A two-dimensional donor in a magnetic field B = 2

With a fixed charge and no spin, H = ½(p + A)² − 1/r, with A = (−y, x), in effective atomic units. Enclose E, the lowest level with L_z = m = −3, in the 2D continuum.

Bounds, including intermediate ones, are rounded outwards (lower ones down, upper ones up), and each ε up to which W ≥ 0 is proved is rounded down. Gaps and percentages come from the printed numbers.

In this sector H = H₀ − 1/r with H₀ = ½p² + ½r² − 3. Its transverse frequency is 1. Its spectrum in the sector starts at E₀ = 4·1 − 3 = 1.

Dropping the diamagnetic term leaves the Coulomb level n = 7/2, so E ≥ −2/49 − 3. By the diamagnetic inequality, E ≥ −2. The tangent ½r² ≥ 2.8456 − 4.04875/r² turns |m| = 3 into 0.95 and n into 1.45, so E ≥ −0.3923. Giving 0.065p² to the attraction puts its level n = 7/2 at −(2/49)/0.13. Then H₀ − 0.065p² starts at 4·√0.87 − 3 ≥ 0.7309. Together, E ≥ 0.4169. From above, the trial function r³ e^(−λr) with n = 7/2 has ⟨H⟩ = 0.5λ² − (2/7)λ − 3 + 9/λ², and λ = 2.1 gives E ≤ 0.6459.

To prove E ≥ ε, show that H − ε has no negative eigenvalue. For a share t of the kinetic energy, write H − ε = [t(p² + λ²)/2 − 1/r] + W. The bracket is diagonal in the Sturmians, which are Coulomb functions with the common exponent λ and ⟨1/r⟩ = 1. Its entries are tλn − 1, with n = radial nodes + |m| + ½, so only the first few are negative. If W ≥ 0, then W ≥ WP(PWP)⁻¹PW for any projector P (Aronszajn), and with P on a few Sturmians that leaves a finite matrix. For one function φ, with w = ⟨s, Wφ⟩ on each Sturmian s, the determinant changes sign, so that one negative eigenvalue is lifted, if ⟨φ, Wφ⟩ + Σw²/(tλn − 1) < 0. Sturmians left out of a table have w = 0.

Take t = 0.1095, λ = 2.5 and ε = 0.4324. Then H₀ − 0.05475p² starts at 4·√0.8905 − 3 ≥ 0.77465. That is at least ε + tλ²/2 = 0.7745875, so W ≥ 0. For the single Sturmian φ with n = 7/2,
  Wφ = [7.791875/r − 6.5574 + ½r²]φ.
The table has each operator's element between s and φ at λ = 1. By scaling, w is their sum with the weights −6.5574/2.5 = −2.62296 and 0.5/2.5³ = 0.032, plus 7.791875 for s = φ.
s (n) | overlap | r² | w | tλn − 1 | w²/(tλn − 1)
7/2 | 7/2 | 63 | 0.6275 | −0.041875 | −9.403
9/2 | −√7/2 | −27√7 | 1.184 | 0.231875 | 6.046
11/2 | 0 | 27√7/2 | 1.143 | 0.505625 | 2.584
13/2 | 0 | −3√21/2 | −0.2200 | 0.779375 | 0.06210
The last column and ⟨φ, Wφ⟩ = 0.6275 add up to −0.083 < 0. That lifts the bracket's only negative entry, so E ≥ 0.4324.

Now P takes all Sturmians with n ≤ N. The upper bound is Rayleigh–Ritz's in the same shells, with its own λ, and both are checked in interval arithmetic.
N | functions | λ | t | lower | upper | gap/binding | seconds, given λ
7/2 | 1 | 2.4 | 0.1148 | 0.432 | 0.65 | 0.39 | 0.03
9/2 | 2 | 3 | 0.08661 | 0.4329 | 0.487 | 0.096 | 0.03
11/2 | 3 | 2.6 | 0.1041 | 0.4342 | 0.452 | 0.031 | 0.03
15/2 | 5 | 2.7 | 0.09924 | 0.43460 | 0.4360 | 0.0025 | 0.03
19/2 | 7 | 3 | 0.08638 | 0.434605 | 0.43479 | 3.3e-4 | 0.04
25/2 | 10 | 3 | 0.08638 | 0.4346138 | 0.4346238 | 1.8e-5 | 0.04
33/2 | 14 | 6 | 0.028 | 0.434622384 | 0.434622479 | 1.7e-7 | 0.03
The binding energy obeys 0.565377521 ≤ E₀ − E ≤ 0.565377616, and relative gaps use its lower end. The earlier lower bounds fall short of the best upper one by 615% (free atom), 431% (diamagnetic inequality), 146% (tangent), 3.1% (shared kinetic energy) and 0.39% (one-function projection).

At N = 25/2 and λ = 3, a small t leaves more Sturmians with tλn < 1, and a large t makes W ≥ 0 fail sooner:
t | 1/(tλ) | W ≥ 0 is proved up to ε = | lower
0.009 | 37.0 | 0.9414 | none found
0.02 | 16.7 | 0.8697 | none found
0.05 | 6.67 | 0.6737 | 0.43414
0.08638 | 3.86 | 0.43462 | 0.4346138
0.17 | 1.96 | −0.1209 | −0.121

The best Ritz function's moments (uncertified), with the first trial's in brackets, are ⟨1/r⟩ ≈ 0.577 (0.600) and ⟨r²⟩ ≈ 3.72 (4.08).

Other levels, bounded the same way:
sector | level | lower | upper | level − E ≥ | ≤
m = 0 | 1 | −1.83621 | −1.83620 | −2.27084 | −2.27082
m = −1 | 1 | 0.03962 | 0.03963 | −0.39501 | −0.39499
m = −2 | 1 | 0.31161 | 0.31164 | −0.12302 | −0.12298

The sector's lowest level of H + gr² is concave in g, and its slope is the mean ⟨r²⟩. So the chords between lower bounds at ±g and E ≤ 0.434622479 enclose that mean.
g | lower at g | lower at −g | mean ≥ | ≤
0.1 | 0.790591018 | 0.042358788 | 3.55 | 3.93
0.01 | 0.471677570 | 0.397208628 | 3.705 | 3.742
0.002 | 0.442061770 | 0.427168657 | 3.7196 | 3.7270
The magnetic moment is −dE/dB = 1.5 − ½⟨r²⟩, so it lies between −0.3635 and −0.3598.